Temple and Schur bounds for Cu₂Ni₂ as an open chain of 4

Sites 1, 4 are Cu²⁺ (s = 1/2); sites 2, 3 are Ni²⁺ (s = 1). H = Σ J Sᵢ·Sⱼ over 3 bonds (model values, cm⁻¹):
J = 20 on 1–2, 3–4
J = −9 on 2–3
Bound E(S), the lowest energy of total spin S, and find the ground state's spin.

Bounds are rounded outwards (lower ones down, upper ones up), and the terms of Schur's sum are rounded up. Errors and differences come from the printed numbers.

With S(…) summing spins, H is H₀ = 20 S₁·S₂ + 20 S₃·S₄ plus V = −9 S₂·S₃. If S(1,2) and S(3,4) have spins a and b, H₀ has Kambe's levels ε = 10 a(a+1) + 10 b(b+1) − 55. Also −9 S₂·S₃ ≥ −9×1×1 = −9.

By Weyl, a sector's nth level is at least its nth ε − 9; ρ is this bound for n = 2. Its first Kambe state has ⟨H⟩ = η ≥ E, where each bond of V adds J × projection factors × the dot product of the groups it joins. V's squared elements w to other states follow from 6j symbols, and only nonzero ones are listed. Temple gives E ≥ η − Σw/(ρ − η) if η < ρ. The Schur complement gives E ≥ L if L < ρ and Σ w/(ε − 9 − L) ≤ η − L.

S = 1, 4 multiplets: (a, b) = (1/2, 1/2) at ε = −40, (1/2, 3/2) at −10, (3/2, 1/2) at −10, (3/2, 3/2) at 20.
  η = −40 − 9×(4/3)×(4/3)×(1/4) = −44, and ρ = −19.
  To (1/2, 3/2) at −10: w = 9²×32/81 = 32
  To (3/2, 1/2) at −10: w = 9²×32/81 = 32
  To (3/2, 3/2) at 20: w = 9²×10/81 = 10
  Temple: E ≥ −44 − 74/25 ≥ −46.96.
  Schur: L = −46.51 works, as 32/27.51 + 32/27.51 + 10/57.51 ≤ 1.164 + 1.164 + 0.174 = 2.502 ≤ 2.51.

S = 0, 2 multiplets: (a, b) = (1/2, 1/2) at ε = −40, (3/2, 3/2) at 20.
  η = −40 − 9×(4/3)×(4/3)×(−3/4) = −28, and ρ = 11.
  To (3/2, 3/2) at 20: w = 9²×2/9 = 18
  Temple: E ≥ −28 − 18/39 ≥ −28.47.
  Schur: L = −28.46 works, as 18/39.46 ≤ 0.457 ≤ 0.46.

Diagonalization certifies −45.612 ≤ E(1) ≤ −45.611. Errors from that upper end, relative to η − E ≈ −44 + 45.611 = 1.611, with Schur and Ritz keeping the lowest Kambe states exactly:
  Weyl: ≥ −49 (210%)
  Temple: ≥ −46.96 (84%)
  1 state: ≥ −46.51 (56%), ≤ −44 (100%)
  3 states: ≥ −45.694 (5.2%), ≤ −45.37 (15%)
Second-order perturbation theory, −44 − 32/30 − 32/30 − 10/60 ≈ −46.30, is too low by 43% of η − E.

For other spins Weyl gives E(2) ≥ −19 from (1/2, 3/2), E(3) ≥ 11 from (3/2, 3/2). So S = 1 is lowest, by between −28.46 + 45.611 = 17.151 and −28 + 45.612 = 17.612 cm⁻¹.